Is there a gap in a qutrit chain with the moves 01 ↔ 10, 02 ↔ 20 and 12 ↔ 21?

Each site of an infinite chain has the states |0⟩, |1⟩, |2⟩, and H = Σhᵢ, where hᵢ acts on 2 consecutive sites as P₁ + P₂ + P₃ + (1/2)P₄, with orthogonal projectors on
P₁: 2|01⟩ − 3|10⟩
P₂: 3|02⟩ − |20⟩
P₃: 2|12⟩ − 3|21⟩
P₄: the span of |11⟩, |22⟩
Bound Δ, the infimum of the positive spectrum over all finite defects and domain walls between zero-energy states.

All bounds are rounded outwards (lower ones down, upper ones up). The percentage width comes from the printed bounds, as does the percentage after “at least”, which is rounded down.

The moves conserve the counts N(1) and N(2). Up to period 3, the repeating pattern on which no term acts is 0.

Upper bounds. H maps a finite defect in such patterns only to other shapes and positions of it, and any positive level among these is at least Δ (z is the Bloch phase per step, tried at ±1). A search of hundreds of defects for low levels gave these examples:
- …000 2 000… only hops, in steps of 1. On it 10H = 10 − 3z − 3z⁻¹. At z = 1 this is 2/5.
- …000 1 000… only hops, in steps of 1. On it 13H = 13 − 6z − 6z⁻¹. At z = 1 this is 1/13.

On 3 sites, h₁+h₂ splits the strings on which it acts into connected classes:
001 010 100: [[4,−6,0], [−6,13,−6], [0,−6,9]]/13, eigenvalues 0, 7/13, 19/13
002 020 200: [[9,−3,0], [−3,10,−3], [0,−3,1]]/10, eigenvalues 0, 7/10, 13/10
011 101 110 (and 2 more with this spectrum): [[21,−12,0], [−12,26,−12], [0,−12,31]]/26, characteristic polynomial (x − 1)(676x² − 1352x + 363), eigenvalues (26 − √313)/26, 1, (26 + √313)/26
012 021 102 120 201 210: [[80,−60,−60,0,0,0], [−60,207,0,0,−39,0], [−60,0,207,−39,0,0], [0,0,−39,53,0,−60], [0,−39,0,0,53,−60], [0,0,0,−60,−60,180]]/130, characteristic polynomial x(x − 2)(338x² − 676x + 189)², eigenvalues 0, (26 − √298)/26 (×2), (26 + √298)/26 (×2), 2
022 202 220: [[14,−3,0], [−3,10,−3], [0,−3,6]]/10, characteristic polynomial (x − 1)(50x² − 100x + 33), eigenvalues (10 − √34)/10, 1, (10 + √34)/10
111 (and 1 more with this spectrum): 1

Lower bounds. Let εₘ be the least nonzero level of m consecutive terms with open ends. Terms more than 1 apart commute, so their products are ≥ 0, and ‖h‖ ≤ 1. Squaring the block and adding its translates, as Knabe did, then gives Δ ≥ (mεₘ − 1)/(m − 1), which no length below makes positive. More flexibly, a semidefinite program makes Σᵢⱼhᵢhⱼ/(m − |i − j|) − γΣhᵢ/m + Y⊗1 − 1⊗Y ≥ 0 on the block, where Y acts on the excited states of m − 1 terms, within each class of strings that they connect. Over all translates Y cancels and only distant products are missing, so H² ≥ γH and Δ ≥ γ.
m | largest matrix | εₘ ≥ | in the class of | unknowns in Y | γ | seconds
2 | 6 | 0.3195 | 011 | 5 | fails (≈ −0.33) | 0.02
3 | 12 | 0.1784 | 0012 | 47 | 0.0220 | 0.06
4 | 30 | 0.1188 | 00112 | 339 | 0.0769230 | 0.2
5 | 90 | 0.0940 | 000112 | – | not run | 0.05
6 | 210 | 0.0829 | 0000112 | – | not run | 0.2

What mattered at m = 4. Each version of that inequality is limited by a worst block state (uncertified), whose products at distance 0, 1, … add up to about the best γ, in units of its energy. With Y = 0 it has 23, 43, 27, 7% of its energy on successive terms, whereas Y forces equal shares.
version | % of its energy in the leading parts of h | products by distance | γ
Y = 0 | P₁: 70, P₃: 29, P₂: 1 | 1.000, −1.172, 0.008, 0.001 | none
no products beyond distance 1 | P₂: 36, P₁: 35, P₃: 29 | 1.000, −1.031 | none
full | P₁: 100 | 1.0000, −0.9231, ≈0, ≈0 | 0.0769230

So 0.0769230 ≤ Δ ≤ 1/13, a width of under 0.001% of the upper bound. The level ε₆ exceeds Δ by at least 7.7%.